Density-matrix bounds for stibine (SbH₃) as the Sb–H1 bond stretches, (8e, 7o)

The model geometry is C3v, with these bond lengths in Å: each Sb–H 1.72. Angle: H1–Sb–H2 91°. From there Sb–H1 is set to r = 1.5, 1.72, 2.1, 2.5, 2.9, 3.4 and 4.3 Å, the pieces moving rigidly. At each point H is the Coulomb Hamiltonian of 8 electrons in the 7 natural orbitals of a ¹A′ CASSCF/def2-SVP (core potential on Sb) solution, with 9 inner orbitals (6 a′, 3 a″) kept full. This finite model is defined by its integrals in double precision, and its lower bounds say nothing about the continuum.

Orbitals at 1.72 Å (Cs labels; main atomic weights):
1 (a′): on Sb; Sb 5s 80%, H 1s 11%
2 (a′): σ(Sb–H); Sb 5p 62%, H 1s 37%
3 (a′): σ(Sb–H1); Sb 5p 43%, H1 1s 38%
4 (a″): σ(Sb–H2, Sb–H3); H2/H3 1s 56%, Sb 5p 43%
5 (a′): σ*(Sb–H1); Sb 5p 55%, H1 1s 29%
6 (a″): σ*(Sb–H2, Sb–H3); Sb 5p 55%, H2/H3 1s 43%
7 (a′): σ*(Sb–H); H 1s 49%, Sb 5p 30%

E(r) is H's lowest singlet eigenvalue, in millihartree (mEh) from −240.967 hartree. The correlation energy will mean its depth below the restricted Hartree–Fock solution of H that is reached from Φ, the closed-shell determinant of these orbitals with most weight in that state. How do the lower bounds hold up along this path, and do MP2 or coupled cluster fall below them?

Energy bounds are rounded outwards (lower ones down, upper ones up), and MP2, CCSD and CCSD(T) energies towards E. The bounds' gaps, and the percentages that follow, come from the printed numbers.

⟨H⟩ is linear in the one- and two-electron density matrices (the moments), so its minimum under conditions that every state obeys is a lower bound, here certified in interval arithmetic. The minimizing moments are called the optimum. With annihilators a, occupations n = a†a and their total N, ⟨B†B⟩ ≥ 0 for any linear combination B of monomials aa (D), a†a† (Q) or a†a (G). For aaa (T1) or a†aa (T2), the three-electron terms cancel in ⟨B†B + BB†⟩ ≥ 0. The moments are spin-invariant, and obey the sum rules ⟨X(N − 8)⟩ = ⟨XS_z⟩ = 0 for X = 1 or a†a.

Full CI gives the trial state Ψ (¹A′), which is numerically exact, so the gaps below are the lower bounds' own slack.
r | natural occupations | weight of Φ | correlation energy | E ≤
1.5 Å | 2.00 1.98 1.97 1.96 0.04 0.03 0.02 | 0.95 | 51.4 | −36.383
1.72 Å | 2.00 1.97 1.96 1.96 0.04 0.04 0.03 | 0.95 | 54.9 | −55.392
2.1 Å | 2.00 1.97 1.96 1.92 0.08 0.04 0.03 | 0.92 | 64.6 | −36.638
2.5 Å | 2.00 1.97 1.96 1.82 0.18 0.04 0.03 | 0.88 | 80.7 | −4.853
2.9 Å | 2.00 1.97 1.96 1.65 0.35 0.04 0.03 | 0.79 | 104 | 18.441
3.4 Å | 2.00 1.97 1.96 1.41 0.59 0.04 0.04 | 0.68 | 139 | 32.744
4.3 Å | 2.00 1.97 1.96 1.13 0.87 0.04 0.04 | 0.54 | 190 | 38.812

Lower bounds, with each gap as a share of the correlation energy:
r | DQ | DQG | DQG+T1 | DQG+T1+T2
1.5 Å | −75.5 (76%) | −40.99 (9.0%) | −37.827 (2.8%) | −36.413 (0.058%)
1.72 Å | −92.2 (67%) | −59.99 (8.4%) | −56.828 (2.6%) | −55.424 (0.058%)
2.1 Å | −74.1 (58%) | −41.47 (7.5%) | −38.154 (2.3%) | −36.675 (0.057%)
2.5 Å | −44.8 (50%) | −10.09 (6.5%) | −6.545 (2.1%) | −4.898 (0.056%)
2.9 Å | −24.5 (41%) | 12.87 (5.4%) | 16.642 (1.7%) | 18.389 (0.050%)
3.4 Å | −12.8 (33%) | 27.21 (4.0%) | 31.025 (1.2%) | 32.693 (0.037%)
4.3 Å | −9.6 (25%) | 33.66 (2.7%) | 37.292 (0.80%) | 38.770 (0.022%)
mean seconds | 0.06 | 0.1 | 0.2 | 1.4

Next is the DQG optimum, uncertified. An eigenvalue is the least value of a condition's mean square over B with coefficients of norm 1 (– if above −10⁻⁵).
r | DQG gap | largest difference from Ψ's occupations | T1 eigenvalue | T2 eigenvalue | gap closed by T1
1.5 Å | 4.607 | 0.0055 | −0.0042 | −0.0058 | 69%
1.72 Å | 4.598 | 0.0058 | −0.0046 | −0.0064 | 69%
2.1 Å | 4.832 | 0.0067 | −0.0057 | −0.0077 | 69%
2.5 Å | 5.237 | 0.0091 | −0.0074 | −0.0098 | 68%
2.9 Å | 5.571 | 0.0094 | −0.0080 | −0.012 | 68%
3.4 Å | 5.534 | 0.011 | −0.0087 | −0.014 | 69%
4.3 Å | 5.152 | 0.014 | −0.0092 | −0.015 | 70%

At 1.72 Å, Ψ has the leading weights |2222000⟩ 0.947, |2202200⟩ 0.0068, |2220020⟩ 0.0068 (digits are occupations of that point's natural orbitals, in order). The DQG optimum violates T1, for example on orbitals 2 [σ(Sb–H)], 3 [σ(Sb–H1)], 4 [σ(Sb–H2, Sb–H3)], 5 [σ*(Sb–H1)], 6 [σ*(Sb–H2, Sb–H3)] and 7 [σ*(Sb–H)]. Take B₁ = a₅↑a₄↑a₂↑, B₂ = a₆↑a₃↑a₂↑ and B₃ = a₇↑a₄↑a₂↑ (braces are anticommutators).
rounded mean of | Ψ | DQG
{B₁†, B₁} = n₂↑n₄↑n₅↑ + (1−n₂↑)(1−n₄↑)(1−n₅↑) = 1 − n₂↑ − n₄↑ − n₅↑ + n₂↑n₄↑ + n₂↑n₅↑ + n₄↑n₅↑ | 0.0114 | 0.0112
{B₂†, B₂} = n₂↑n₃↑n₆↑ + (1−n₂↑)(1−n₃↑)(1−n₆↑) | 0.0114 | 0.0112
{B₃†, B₃} = n₂↑n₄↑n₇↑ + (1−n₂↑)(1−n₄↑)(1−n₇↑) | 0.0054 | 0.0023
{B₁†, B₂} = [n₂↑ + (1−n₂↑)]a†₄↑a†₅↑a₆↑a₃↑ = a†₄↑a†₅↑a₆↑a₃↑ | −0.0045 | −0.0066
{B₁†, B₃} = [n₂↑n₄↑ − (1−n₂↑)(1−n₄↑)]a†₅↑a₇↑ = −(1 − n₂↑ − n₄↑)a†₅↑a₇↑ | −0.0037 | −0.0036
{B₂†, B₃} = [n₂↑ + (1−n₂↑)]a†₃↑a†₆↑a₇↑a₄↑ = a†₃↑a†₆↑a₇↑a₄↑ | −0.0037 | −0.0036
For B = B₁ + B₂ + 2B₃, the last column gives ⟨B†B + BB†⟩ = 0.0112 + 0.0112 + 4×0.0023 − 2×0.0066 − 4×0.0036 − 4×0.0036 = −0.0104, against 0.0058 in Ψ. Alone, this 3×3 block gives E ≥ −59.91, closing 1.7% of the gap.

That optimum also violates T2, for example on orbitals 5 [σ*(Sb–H1)], 6 [σ*(Sb–H2, Sb–H3)] and 7 [σ*(Sb–H)]. Take B₁ = a†₆↓a₇↑a₅↑, B₂ = a†₅↓a₇↑a₆↑ and B₃ = a†₇↓a₆↑a₅↑.
rounded mean of | Ψ | DQG
{B₁†, B₁} = n₅↑(1−n₆↓)n₇↑ + (1−n₅↑)n₆↓(1−n₇↑) = n₆↓ − n₅↑n₆↓ + n₅↑n₇↑ − n₆↓n₇↑ | 0.0113 | 0.0121
{B₂†, B₂} = (1−n₅↓)n₆↑n₇↑ + n₅↓(1−n₆↑)(1−n₇↑) | 0.0113 | 0.0121
{B₃†, B₃} = n₅↑n₆↑(1−n₇↓) + (1−n₅↑)(1−n₆↑)n₇↓ | 0.0056 | 0.0050
{B₁†, B₂} = −[n₇↑ + (1−n₇↑)]a†₅↑a†₅↓a₆↓a₆↑ = −a†₅↑a†₅↓a₆↓a₆↑ | −0.0050 | −0.0039
{B₁†, B₃} = −[n₅↑ + (1−n₅↑)]a†₇↑a†₇↓a₆↓a₆↑ = −a†₇↑a†₇↓a₆↓a₆↑ | −0.0059 | −0.0077
{B₂†, B₃} = [n₆↑ + (1−n₆↑)]a†₇↑a†₇↓a₅↓a₅↑ = a†₇↑a†₇↓a₅↓a₅↑ | 0.0059 | 0.0077
For B = B₁ − B₂ + 2B₃, the last column gives ⟨B†B + BB†⟩ = 0.0121 + 0.0121 + 4×0.0050 + 2×0.0039 − 4×0.0077 − 4×0.0077 = −0.0096, against 0.0078 in Ψ. Alone, this 3×3 block gives E ≥ −59.97, closing 0.4% of the gap.

At 2.9 Å, where the DQG gap is largest in mEh, Ψ has the leading weights |2222000⟩ 0.795, |2220200⟩ 0.166, |2112011⟩ 0.013. The DQG optimum violates T1, for example on orbitals 1 [on Sb], 2, 3 [σ(Sb–H2, Sb–H3)] and 7 [σ*(Sb–H2, Sb–H3)]. Take B₁ = a₇↑a₃↑a₁↑ and B₂ = a₇↑a₃↑a₂↑.
rounded mean of | Ψ | DQG
{B₁†, B₁} = n₁↑n₃↑n₇↑ + (1−n₁↑)(1−n₃↑)(1−n₇↑) = 1 − n₁↑ − n₃↑ − n₇↑ + n₁↑n₃↑ + n₁↑n₇↑ + n₃↑n₇↑ | 0.0084 | 0.0060
{B₂†, B₂} = n₂↑n₃↑n₇↑ + (1−n₂↑)(1−n₃↑)(1−n₇↑) | 0.0010 | −0.0003
{B₁†, B₂} = [n₃↑n₇↑ − (1−n₃↑)(1−n₇↑)]a†₁↑a₂↑ = −(1 − n₃↑ − n₇↑)a†₁↑a₂↑ | 0.0010 | 0.0036
The last column's −0.0003 for B₂ is already impossible, and the cross term makes it worse. For B = B₁ − 2B₂, ⟨B†B + BB†⟩ = 0.0060 − 4×0.0003 − 4×0.0036 = −0.0096, against 0.0084 in Ψ. Alone, this 2×2 block gives E ≥ 12.98, closing 2.0% of the gap.

That optimum also violates T2, for example on orbitals 3 [σ(Sb–H2, Sb–H3)], 4 [σ(Sb–H1)], 5 [σ*(Sb–H1)] and 6 [σ*(Sb–H2, Sb–H3)]. Take B₁ = a†₆↓a₅↓a₅↑ and B₂ = a†₃↓a₅↑a₄↓.
rounded mean of | Ψ | DQG
{B₁†, B₁} = n₅↑n₅↓(1−n₆↓) + (1−n₅↑)(1−n₅↓)n₆↓ = n₆↓ + n₅↑n₅↓ − n₅↑n₆↓ − n₅↓n₆↓ | 0.1852 | 0.1685
{B₂†, B₂} = (1−n₃↓)n₄↓n₅↑ + n₃↓(1−n₄↓)(1−n₅↑) | 0.0008 | −0.0001
{B₁†, B₂} = −[n₅↑ + (1−n₅↑)]a†₃↓a†₅↓a₆↓a₄↓ = −a†₃↓a†₅↓a₆↓a₄↓ | −0.0074 | −0.0182
The last column's −0.0001 for B₂ is already impossible, and the cross term makes it worse. For B = B₁ + 6B₂, ⟨B†B + BB†⟩ = 0.1685 − 36×0.0001 − 12×0.0182 = −0.0535, against 0.1252 in Ψ. Alone, this 2×2 block gives E ≥ 12.90, closing 0.5% of the gap.

At 4.3 Å, Ψ has the leading weights |2222000⟩ 0.545, |2220200⟩ 0.415, |2112011⟩ 0.0088. The DQG optimum violates T1, for example on orbitals 1 [on Sb], 2, 3 [σ(Sb–H2, Sb–H3)] and 6, 7 [σ*(Sb–H2, Sb–H3)]. Take B₁ = a₇↑a₂↓a₁↑ and B₂ = a₆↑a₃↓a₁↑.
rounded mean of | Ψ | DQG
{B₁†, B₁} = n₁↑n₂↓n₇↑ + (1−n₁↑)(1−n₂↓)(1−n₇↑) = 1 − n₁↑ − n₂↓ − n₇↑ + n₁↑n₂↓ + n₁↑n₇↑ + n₂↓n₇↑ | 0.0087 | 0.0068
{B₂†, B₂} = n₁↑n₃↓n₆↑ + (1−n₁↑)(1−n₃↓)(1−n₆↑) | 0.0076 | 0.0017
{B₁†, B₂} = [n₁↑ + (1−n₁↑)]a†₂↓a†₇↑a₆↑a₃↓ = a†₂↓a†₇↑a₆↑a₃↓ | 0.0073 | 0.0056
In the last column the cross term's size exceeds the Cauchy–Schwarz limit √(0.0068×0.0017) = 0.0034. For B = B₁ − B₂, ⟨B†B + BB†⟩ = 0.0068 + 0.0017 − 2×0.0056 = −0.0027, against 0.0017 in Ψ. Alone, this 2×2 block, the better of two tried, gives E ≥ 33.85, closing 3.7% of the gap.

MP2, CCSD (iterated from the CISD amplitudes) and CCSD(T) are floating-point values for the same H, on the restricted Hartree–Fock solution that Φ relaxes to. A value below a lower bound is marked with the first rung that shows it. A ? means that the printed bounds do not decide. Unmarked values lie above E.
r | HOMO–LUMO gap (hartree) | MP2 | CCSD | CCSD(T)
1.5 Å | 0.64 | −18.3 | −36.272 | −36.354
1.72 Å | 0.64 | −35.5 | −55.272 | −55.361
2.1 Å | 0.53 | −11.6 | −36.502 | −36.609
2.5 Å | 0.41 | 29.3 | −4.721 | −4.849
2.9 Å | 0.32 | 65.3 | 18.523 | 18.376 < DQG+T1+T2
3.4 Å | 0.24 | 95.5 | 32.716 ? | 32.554 < DQG+T1+T2
4.3 Å | 0.15 | 105.3 | 38.630 < DQG+T1+T2 | 38.49 < DQG+T1+T2
CCSD(T) is below this H's exact energy at 2.9 Å, 3.4 Å and 4.3 Å, at 4.3 Å by at least 38.770 − 38.49 = 0.28 mEh (0.15% of the correlation energy). CCSD is below this H's exact energy at 4.3 Å, by at least 38.770 − 38.630 = 0.14 mEh (0.074% of the correlation energy).

One point's lower bound and another's upper bound enclose E(4.3 Å) − E(1.72 Å), which the trial energies put at 94.204.
conditions | at least | at most | width over that
DQG | 33.66 − (−55.392) = 89.052 | 38.812 − (−59.99) = 98.802 | 10%
DQG+T1 | 37.292 − (−55.392) = 92.684 | 38.812 − (−56.828) = 95.64 | 3.1%
DQG+T1+T2 | 38.770 − (−55.392) = 94.162 | 38.812 − (−55.424) = 94.236 | 0.079%
DQG proves that 1.72 Å is the lowest of these points in this orbital space, whereas DQ cannot rule out 1.5 Å or 2.1 Å.